Density-matrix bounds for phosphine (PH₃) as its P–H bonds stretch, (8e, 7o)

The model geometry is C3v, with these bond lengths in Å: each P–H 1.43. Angle: H1–P–H2 93°. From there P–H1, P–H2 and P–H3 are set to r = 1.2, 1.43, 1.7, 2.1, 2.4, 2.9 and 3.6 Å, the pieces moving rigidly. At each point H is the Coulomb Hamiltonian of 8 electrons in the 7 natural orbitals of a ¹A′ CASSCF/cc-pVDZ solution, with 5 inner orbitals (4 a′, 1 a″) kept full. This finite model is defined by its integrals in double precision, and its lower bounds say nothing about the continuum.

Orbitals at 1.43 Å (Cs labels; main atomic weights):
1 (a′): on P; P 3s 74%, H 1s 13%
2 (a′): σ(P–H); P 3p 69%, H 1s 30%
3 (a′): σ(P–H1); P 3p 46%, H1 1s 35%
4 (a″): σ(P–H2, P–H3); H2/H3 1s 53%, P 3p 46%
5 (a′): σ*(P–H1); P 3p 53%, H1 1s 30%
6 (a″): σ*(P–H2, P–H3); P 3p 53%, H2/H3 1s 46%
7 (a′): σ*(P–H); H 1s 51%, P 3p 24%

E(r) is H's lowest singlet eigenvalue, in millihartree (mEh) from −342.469 hartree. The correlation energy will mean its depth below the restricted Hartree–Fock solution of H that is reached from Φ, the closed-shell determinant of these orbitals with most weight in that state. How do the lower bounds hold up along this path, and do MP2 or coupled cluster fall below them?

Energy bounds are rounded outwards (lower ones down, upper ones up), and MP2, CCSD and CCSD(T) energies towards E. The bounds' gaps, and the percentages that follow, come from the printed numbers.

⟨H⟩ is linear in the one- and two-electron density matrices (the moments), so its minimum under conditions that every state obeys is a lower bound, here certified in interval arithmetic. The minimizing moments are called the optimum. With annihilators a, occupations n = a†a and their total N, ⟨B†B⟩ ≥ 0 for any linear combination B of monomials aa (D), a†a† (Q) or a†a (G). For aaa (T1) or a†aa (T2), the three-electron terms cancel in ⟨B†B + BB†⟩ ≥ 0. The moments are spin-invariant, and obey the sum rules ⟨X(N − 8)⟩ = ⟨XS_z⟩ = 0 for X = 1 or a†a.

Full CI gives the trial state Ψ (¹A′), which is numerically exact, so the gaps below are the lower bounds' own slack.
r | natural occupations | weight of Φ | correlation energy | E ≤
1.2 Å | 2.00 1.98 1.98 1.98 0.02 0.02 0.01 | 0.97 | 39.8 | 47.525
1.43 Å | 1.99 1.98 1.97 1.97 0.03 0.03 0.02 | 0.96 | 50.9 | −51.284
1.7 Å | 1.99 1.95 1.94 1.94 0.06 0.06 0.05 | 0.92 | 74.0 | −7.020
2.1 Å | 1.99 1.86 1.85 1.85 0.15 0.15 0.15 | 0.79 | 129 | 117.231
2.4 Å | 2.00 1.71 1.71 1.71 0.29 0.29 0.29 | 0.62 | 190 | 189.848
2.9 Å | 2.00 1.39 1.39 1.37 0.63 0.62 0.62 | 0.29 | 323 | 246.411
3.6 Å | 2.00 1.13 1.13 1.12 0.88 0.87 0.87 | 0.11 | 484 | 260.212

Lower bounds, with each gap as a share of the correlation energy:
r | DQ | DQG | DQG+T1 | DQG+T1+T2
1.2 Å | −14.4 (156%) | 39.36 (21%) | 44.65 (7.2%) | 47.466 (0.15%)
1.43 Å | −95.4 (87%) | −57.74 (13%) | −53.266 (3.9%) | −51.330 (0.090%)
1.7 Å | −92.0 (115%) | −13.86 (9.2%) | −9.30 (3.1%) | −7.102 (0.11%)
2.1 Å | −67.3 (143%) | 108.57 (6.7%) | 113.67 (2.8%) | 116.961 (0.21%)
2.4 Å | −125 (166%) | 179.02 (5.7%) | 185.10 (2.5%) | 189.331 (0.27%)
2.9 Å | −214 (143%) | 236.70 (3.0%) | 243.09 (1.0%) | 245.941 (0.15%)
3.6 Å | −290 (114%) | 258.09 (0.44%) | 259.893 (0.066%) | 260.161 (0.011%)
mean seconds | 0.2 | 0.3 | 0.6 | 3.3

Next is the DQG optimum, uncertified. An eigenvalue is the least value of a condition's mean square over B with coefficients of norm 1 (– if above −10⁻⁵).
r | DQG gap | largest difference from Ψ's occupations | T1 eigenvalue | T2 eigenvalue | gap closed by T1
1.2 Å | 8.165 | 0.0043 | −0.0063 | −0.0088 | 65%
1.43 Å | 6.456 | 0.0061 | −0.0054 | −0.0069 | 69%
1.7 Å | 6.84 | 0.010 | −0.0070 | −0.011 | 67%
2.1 Å | 8.661 | 0.016 | −0.015 | −0.024 | 59%
2.4 Å | 10.828 | 0.019 | −0.025 | −0.040 | 56%
2.9 Å | 9.711 | 0.043 | −0.053 | −0.088 | 66%
3.6 Å | 2.122 | 0.047 | −0.073 | −0.13 | 85%

At 1.43 Å, Ψ has the leading weights |2222000⟩ 0.959, |2202200⟩ 0.0055, |2220020⟩ 0.0055 (digits are occupations of that point's natural orbitals, in order). The DQG optimum violates T1, for example on orbitals 1 [on P], 2 [σ(P–H)], 3 [σ(P–H1)], 5 [σ*(P–H1)] and 7 [σ*(P–H)]. Take B₁ = a₇↑a₃↑a₁↑, B₂ = a₅↑a₃↑a₂↑ and B₃ = a₇↑a₃↑a₂↑ (braces are anticommutators).
rounded mean of | Ψ | DQG
{B₁†, B₁} = n₁↑n₃↑n₇↑ + (1−n₁↑)(1−n₃↑)(1−n₇↑) = 1 − n₁↑ − n₃↑ − n₇↑ + n₁↑n₃↑ + n₁↑n₇↑ + n₃↑n₇↑ | 0.0065 | 0.0055
{B₂†, B₂} = n₂↑n₃↑n₅↑ + (1−n₂↑)(1−n₃↑)(1−n₅↑) | 0.0034 | 0.0025
{B₃†, B₃} = n₂↑n₃↑n₇↑ + (1−n₂↑)(1−n₃↑)(1−n₇↑) | 0.0039 | 0.0021
{B₁†, B₂} = [n₃↑ + (1−n₃↑)]a†₁↑a†₇↑a₅↑a₂↑ = a†₁↑a†₇↑a₅↑a₂↑ | 0.0000 | 0.0000
{B₁†, B₃} = [n₃↑n₇↑ − (1−n₃↑)(1−n₇↑)]a†₁↑a₂↑ = −(1 − n₃↑ − n₇↑)a†₁↑a₂↑ | 0.0015 | 0.0030
{B₂†, B₃} = [n₂↑n₃↑ − (1−n₂↑)(1−n₃↑)]a†₅↑a₇↑ = −(1 − n₂↑ − n₃↑)a†₅↑a₇↑ | 0.0024 | 0.0026
For B = B₁ + B₂ − 2B₃, the last column gives ⟨B†B + BB†⟩ = 0.0055 + 0.0025 + 4×0.0021 + 2×0.0000 − 4×0.0030 − 4×0.0026 = −0.0060, against 0.0099 in Ψ. Alone, this 3×3 block gives E ≥ −57.69, closing 0.8% of the gap.

That optimum also violates T2, for example on orbitals 1 [on P], 2 [σ(P–H)] and 7 [σ*(P–H)]. Take B₁ = a†₂↓a₇↑a₁↑ and B₂ = a†₁↓a₇↑a₁↑.
rounded mean of | Ψ | DQG
{B₁†, B₁} = n₁↑(1−n₂↓)n₇↑ + (1−n₁↑)n₂↓(1−n₇↑) = n₂↓ − n₁↑n₂↓ + n₁↑n₇↑ − n₂↓n₇↑ | 0.0053 | 0.0064
{B₂†, B₂} = n₁↑(1−n₁↓)n₇↑ + (1−n₁↑)n₁↓(1−n₇↑) | 0.0013 | 0.0010
{B₁†, B₂} = −[n₁↑n₇↑ − (1−n₁↑)(1−n₇↑)]a†₁↓a₂↓ = (1 − n₁↑ − n₇↑)a†₁↓a₂↓ | −0.0021 | −0.0034
In the last column the cross term's size exceeds the Cauchy–Schwarz limit √(0.0064×0.0010) = 0.0025. For B = B₁ + 2B₂, ⟨B†B + BB†⟩ = 0.0064 + 4×0.0010 − 4×0.0034 = −0.0032, against 0.0021 in Ψ. Alone, this 2×2 block gives E ≥ −57.69, closing 0.8% of the gap.

At 2.4 Å, where the DQG gap is largest in mEh, Ψ has the leading weights |2222000⟩ 0.624, |2121110⟩ 0.058, |2211101⟩ 0.058. The DQG optimum violates T1, for example on orbitals 2 [σ(P–H1)], 5 [σ*(P–H)] and 6 [σ*(P–H1)]. Take B₁ = a₅↓a₅↑a₂↑ and B₂ = a₆↓a₆↑a₂↑.
rounded mean of | Ψ | DQG
{B₁†, B₁} = n₂↑n₅↑n₅↓ + (1−n₂↑)(1−n₅↑)(1−n₅↓) = 1 − n₂↑ − n₅↑ − n₅↓ + n₂↑n₅↑ + n₂↑n₅↓ + n₅↑n₅↓ | 0.114 | 0.123
{B₂†, B₂} = n₂↑n₆↑n₆↓ + (1−n₂↑)(1−n₆↑)(1−n₆↓) | 0.027 | 0.002
{B₁†, B₂} = [n₂↑ + (1−n₂↑)]a†₅↑a†₅↓a₆↓a₆↑ = a†₅↑a†₅↓a₆↓a₆↑ | 0.034 | 0.039
In the last column the cross term's size exceeds the Cauchy–Schwarz limit √(0.123×0.002) = 0.016. For B = B₁ − 3B₂, ⟨B†B + BB†⟩ = 0.123 + 9×0.002 − 6×0.039 = −0.093, against 0.153 in Ψ. Alone, this 2×2 block gives E ≥ 179.10, closing 0.7% of the gap.

That optimum also violates T2, for example on orbitals 2 [σ(P–H1)], 3 [σ(P–H2, P–H3)], 4 [σ(P–H)], 5 [σ*(P–H)], 6 [σ*(P–H1)] and 7 [σ*(P–H2, P–H3)]. Take B₁ = a†₆↓a₆↑a₂↑, B₂ = a†₆↓a₅↑a₄↑ and B₃ = a†₆↓a₇↑a₃↑.
rounded mean of | Ψ | DQG
{B₁†, B₁} = n₂↑n₆↑(1−n₆↓) + (1−n₂↑)(1−n₆↑)n₆↓ = n₆↓ + n₂↑n₆↑ − n₂↑n₆↓ − n₆↑n₆↓ | 0.070 | 0.074
{B₂†, B₂} = n₄↑n₅↑(1−n₆↓) + (1−n₄↑)(1−n₅↑)n₆↓ | 0.049 | 0.027
{B₃†, B₃} = n₃↑(1−n₆↓)n₇↑ + (1−n₃↑)n₆↓(1−n₇↑) | 0.040 | 0.023
{B₁†, B₂} = [(1−n₆↓) + n₆↓]a†₂↑a†₆↑a₅↑a₄↑ = a†₂↑a†₆↑a₅↑a₄↑ | 0.027 | 0.025
{B₁†, B₃} = [(1−n₆↓) + n₆↓]a†₂↑a†₆↑a₇↑a₃↑ = a†₂↑a†₆↑a₇↑a₃↑ | −0.013 | −0.009
{B₂†, B₃} = [(1−n₆↓) + n₆↓]a†₄↑a†₅↑a₇↑a₃↑ = a†₄↑a†₅↑a₇↑a₃↑ | 0.027 | 0.025
For B = B₁ − 2B₂ + 2B₃, the last column gives ⟨B†B + BB†⟩ = 0.074 + 4×0.027 + 4×0.023 − 4×0.025 − 4×0.009 − 8×0.025 = −0.062, against 0.050 in Ψ. Alone, this 3×3 block gives E ≥ 179.05, closing 0.3% of the gap.

At 3.6 Å, Ψ has the leading weights |2222000⟩ 0.112, |2121110⟩ 0.097, |2211101⟩ 0.097. The DQG optimum violates T1, for example on orbitals 2 [σ(P–H1)], 4 [σ(P–H)] and 6 [σ*(P–H1)]. Take B₁ = a₆↑a₄↓a₄↑ and B₂ = a₆↑a₂↓a₂↑.
rounded mean of | Ψ | DQG
{B₁†, B₁} = n₄↑n₄↓n₆↑ + (1−n₄↑)(1−n₄↓)(1−n₆↑) = 1 − n₄↑ − n₄↓ − n₆↑ + n₄↑n₄↓ + n₄↑n₆↑ + n₄↓n₆↑ | 0.323 | 0.243
{B₂†, B₂} = n₂↑n₂↓n₆↑ + (1−n₂↑)(1−n₂↓)(1−n₆↑) | 0.000 | 0.000
{B₁†, B₂} = [n₆↑ + (1−n₆↑)]a†₄↑a†₄↓a₂↓a₂↑ = a†₄↑a†₄↓a₂↓a₂↑ | 0.005 | 0.080
For B = B₁ − 2B₂, the last column gives ⟨B†B + BB†⟩ = 0.243 + 4×0.000 − 4×0.080 = −0.077, against 0.303 in Ψ. Alone, this 2×2 block gives E ≥ 258.17, closing 3.8% of the gap.

MP2, CCSD (iterated from the CISD amplitudes) and CCSD(T) are floating-point values for the same H, on the restricted Hartree–Fock solution that Φ relaxes to. A value below a lower bound is marked with the first rung that shows it. A – means that the method was not run, the reference being too poor, or did not converge. A ? means that the printed bounds do not decide. Unmarked values lie above E.
r | HOMO–LUMO gap (hartree) | MP2 | CCSD | CCSD(T)
1.2 Å | 0.79 | 59.1 | 47.709 | 47.583
1.43 Å | 0.75 | −33.9 | −51.149 | −51.245
1.7 Å | 0.63 | 21.2 | −6.82 | −6.966
2.1 Å | 0.47 | 172.5 | 117.423 | 117.079 ?
2.4 Å | 0.38 | 274.9 | 187.5 < DQG+T1+T2 | 186.8 < DQG+T1+T2
2.9 Å | 0.27 | 387.6 | 161.5 < DQG | 157.8 < DQG
3.6 Å | 0.14 | 484.3 | – | –
CCSD is below this H's exact energy at 2.4 Å and 2.9 Å, at 2.9 Å by at least 245.941 − 161.5 = 84.441 mEh (26% of the correlation energy). CCSD(T) is below this H's exact energy at 2.4 Å and 2.9 Å, at 2.9 Å by at least 245.941 − 157.8 = 88.141 mEh (27% of the correlation energy).

One point's lower bound and another's upper bound enclose E(3.6 Å) − E(1.43 Å), which the trial energies put at 311.496.
conditions | at least | at most | width over that
DQG | 258.09 − (−51.284) = 309.374 | 260.212 − (−57.74) = 317.952 | 2.8%
DQG+T1 | 259.893 − (−51.284) = 311.177 | 260.212 − (−53.266) = 313.478 | 0.74%
DQG+T1+T2 | 260.161 − (−51.284) = 311.445 | 260.212 − (−51.330) = 311.542 | 0.031%
DQG proves that 1.43 Å is the lowest of these points in this orbital space, whereas DQ cannot rule out 1.7 Å, 2.1 Å, 2.4 Å, 2.9 Å or 3.6 Å.